Ground-state bootstrap of a soft mode with three components

On the whole of ℝ³, with ħ = 1, H = ½(p_x² + p_y² + p_z²) + V and
  V = −0.5(x² + y² + z²) + (x² + y² + z²)² + 0.5(x²y² + x²z² + y²z²) + 3xy + 0.5xyz.
Bound the ground energy E₀ on both sides.

Bounds, including derived ones, are rounded outwards (lower ones down, upper ones up). Widths, growth factors and percentages come from the printed numbers, and keep two significant digits.

Expanded, V = x⁴ + 2.5x²y² + 2.5x²z² + y⁴ + 2.5y²z² + z⁴ + 0.5xyz − 0.5x² + 3xy − 0.5y² − 0.5z². The ground state is invariant under (x, y) → (−x, −y) and (x, y) → (y, x). The partial derivatives of V are
  V_x = 4x³ + 5xy² + 5xz² + 0.5yz − x + 3y
  V_y = 5x²y + 4y³ + 5yz² + 0.5xz + 3x − y
  V_z = 5x²z + 5y²z + 4z³ + 0.5xy − z
Stationarity, ⟨[H, O]⟩ = 0, gives
  O = xp_x: ⟨p_x²⟩ = 4⟨x⁴⟩ + 5⟨x²y²⟩ + 5⟨x²z²⟩ + 0.5⟨xyz⟩ − ⟨x²⟩ + 3⟨xy⟩
  O = zp_z: ⟨p_z²⟩ = 5⟨x²z²⟩ + 5⟨y²z²⟩ + 4⟨z⁴⟩ + 0.5⟨xyz⟩ − ⟨z²⟩
  O = p_z: 5⟨x²z⟩ + 5⟨y²z⟩ + 4⟨z³⟩ + 0.5⟨xy⟩ − ⟨z⟩ = 0
So E₀ = ⟨ε⟩, with ε = 3x⁴ + 7.5x²y² + 7.5x²z² + 3y⁴ + 7.5y²z² + 3z⁴ + 1.25xyz − x² + 6xy − y² − z².

Every state has ⟨O†O⟩ ≥ 0, and the ground state also has ⟨O†[H, O]⟩ ≥ 0, as O cannot lower its energy. For O = ∂_x + W, with a polynomial W, these are ⟨P⟩ ≥ 0 and ⟨N⟩ ≥ 0, where
  P = xV_x + W² − W_x, N = ½V_xx − 2WV_x + 0.5|∇W|², and likewise in the other variables.

From below:
  O = ∂_x + 1.6x + 0.8y − 0.1xz + 0.1yz: P₁ = 4x⁴ + 5x²y² + 5.01x²z² − 0.02xyz² + 0.01y²z² − 0.32x²z + 0.66xyz + 0.16y²z + 1.56x² + 5.56xy + 0.64y² + 0.1z − 1.6
  O = ∂_y + 0.8x + 1.6y + 0.1xz − 0.1yz: P₂ = 5x²y² + 0.01x²z² − 0.02xyz² + 4y⁴ + 5.01y²z² + 0.16x²z + 0.66xyz − 0.32y²z + 0.64x² + 5.56xy + 1.56y² + 0.1z − 1.6
  O = ∂_z − 0.1 + 1.8z + 0.1x² + 0.2xy + 0.1y²: P₃ = 0.01x⁴ + 0.04x³y + 0.06x²y² + 5x²z² + 0.04xy³ + 0.01y⁴ + 5y²z² + 4z⁴ + 0.36x²z + 1.22xyz + 0.36y²z − 0.02x² − 0.04xy − 0.02y² + 2.24z² − 0.36z − 1.79
  ε − 0.5P₁ − 0.5P₂ − 0.5P₃ = 0.995x⁴ − 0.02x³y + 2.47x²y² + 2.49x²z² − 0.02xy³ + 0.02xyz² + 0.995y⁴ + 2.49y²z² + z⁴ − 0.1x²z − 0.02xyz − 0.1y²z − 2.09x² + 0.46xy − 2.09y² − 2.12z² + 0.08z + 2.495
This equals 1.27 + Σ vᵀGv, where the positive pivots of G's Gaussian elimination show that it is a sum of squares:
  v = (z², y², xy, x², z, 1), G = [1, 0.918, −0.222, 0.918, 0, −1.08; 0.918, 0.995, −0.01, 0.971, −0.05, −1.045; −0.222, −0.01, 0.528, −0.01, −0.01, 0.23; 0.918, 0.971, −0.01, 0.995, −0.05, −1.045; 0, −0.05, −0.01, −0.05, 0.04, 0.04; −1.08, −1.045, 0.23, −1.045, 0.04, 1.225], pivots ≈ 1.0, 0.15, 0.23, 0.040, 0.0056, 0.017
  v = (yz, xz), G = [0.654, 0.232; 0.232, 0.654], pivots ≈ 0.65, 0.57
Hence E₀ ≥ 1.27.

From above:
  O = ∂_x + 2.8x + 0.2y: N₄ = −22.4x⁴ − 1.6x³y − 28x²y² − 28x²z² − 2xy³ − 2xyz² − 2.8xyz − 0.2y²z + 11.6x² − 16.4xy + 1.3y² + 2.5z² + 3.44
  O = ∂_y + 0.2x + 2.8y: N₅ = −2x³y − 28x²y² − 1.6xy³ − 2xyz² − 22.4y⁴ − 28y²z² − 0.2x²z − 2.8xyz + 1.3x² − 16.4xy + 11.6y² + 2.5z² + 3.44
  O = ∂_z + 2.9z: N₆ = −29x²z² − 29y²z² − 23.2z⁴ − 2.9xyz + 2.5x² + 2.5y² + 11.8z² + 3.705
  −ε − 0.16N₄ − 0.16N₅ − 0.17N₆ = 0.584x⁴ + 0.576x³y + 1.46x²y² + 1.91x²z² + 0.576xy³ + 0.64xyz² + 0.584y⁴ + 1.91y²z² + 0.944z⁴ + 0.032x²z + 0.139xyz + 0.032y²z − 1.489x² − 0.752xy − 1.489y² − 1.806z² − 1.73065
This equals −2.7 + Σ vᵀGv:
  v = (z², y², xy, x², z, 1), G = [0.944, 0.735, 0.37, 0.735, 0, −0.95; 0.735, 0.584, 0.288, 0.58, 0.016, −0.7445; 0.37, 0.288, 0.3, 0.288, 0.0695, −0.376; 0.735, 0.58, 0.288, 0.584, 0.016, −0.7445; 0, 0.016, 0.0695, 0.016, 0.094, 0; −0.95, −0.7445, −0.376, −0.7445, 0, 0.96935], pivots ≈ 0.94, 0.012, 0.15, 0.0066, 0.036, 0.0083
  v = (yz, xz), G = [0.44, −0.05; −0.05, 0.44], pivots ≈ 0.44, 0.43
Hence E₀ ≤ 2.7.

Give weight 1 to x, y and z and weight 2 to each momentum. Both conditions, for all O up to a total weight, and stationarity, for products of two such O, form a semidefinite program in the moments. Its least and greatest ⟨H⟩ bound E₀, and its duals are checked exactly. The width between the bounds is relative to the zero-point energy, E₀ − min V ≈ 2.88.

constraints | free moments | lower | upper | width | seconds
⟨V⟩ with position moments only | 13 | −0.8961 | none | — | 0.02
weight 2, without ⟨O†[H, O]⟩ ≥ 0 | 12 | 1.33 | none | — | 0.03
weight 2 (13 operators) | 17 | 1.33 | 2.63 | 0.45 | 0.06
weight 3 (32 operators) | 45 | 1.971 | 2.14 | 0.059 | 0.2
weight 4 (71 operators) | 85 | 1.981532 | 1.9850 | 0.0012 | 1
weight 5 (140 operators) | 165 | 1.98161189 | 1.981624 | 4.2×10⁻⁶ | 13

Trial states give E₀ ≤ 2.14 (Hartree product) and E₀ ≤ 1.98161229 (24 oscillator states a variable). The bootstrap's upper bound passes the first at weight 4.

With constraints left out at weight 4, each bound's distance from the opposite end of the best interval, [1.98161189, 1.98161229], grows by the factor in brackets:

restriction | lower | upper
momenta appear in no product | 1.956 (×320) | 2.57 (×170)
no product of two momenta | 1.98089 (×9.0) | 1.9862 (×1.4)
⟨O†O⟩ only without momenta | 1.84 (×1800) | 2.11 (×38)
no O of weight 4 acts on x or y | 1.9731 (×110) | 2.13 (×44)
no O of weight 4 acts on z | 1.9790 (×33) | 2.058 (×23)

The same constraints bound other means. The further columns are uncertified.

mean of | certified at weight 4 | a loose optimum at weight 2, without ⟨O†[H, O]⟩ ≥ 0 | Hartree product state
z | [0.00780, 0.00880] | 0.017 | 0 within 10⁻⁴
x² | [0.2825, 0.2840] | 0.4135 | 0.25
z² | [0.24369, 0.24449] | 0.27 | 0.25
xy | [−0.0922, −0.0906] | −0.21 | 0 within 10⁻⁴
y²z² | [0.06212, 0.06256] | 0.00011 | 0.060
x⁴ | [0.2154, 0.2168] | 0.3928 | 0.17
p_x² | [1.0231, 1.0257] | 0.82 | 1.03

The loose optimum has ⟨x⁴⟩/⟨x²⟩² = 2.30, while the true ratio is in [2.670, 2.717]. The covariance of x and y is in [−0.0922, −0.0906], so they are anticorrelated. A Gaussian with variances 0.24, 0.24 and 0.24 gives E₀ ≤ 2.153, above the best upper bound by 6.0% of the zero-point energy.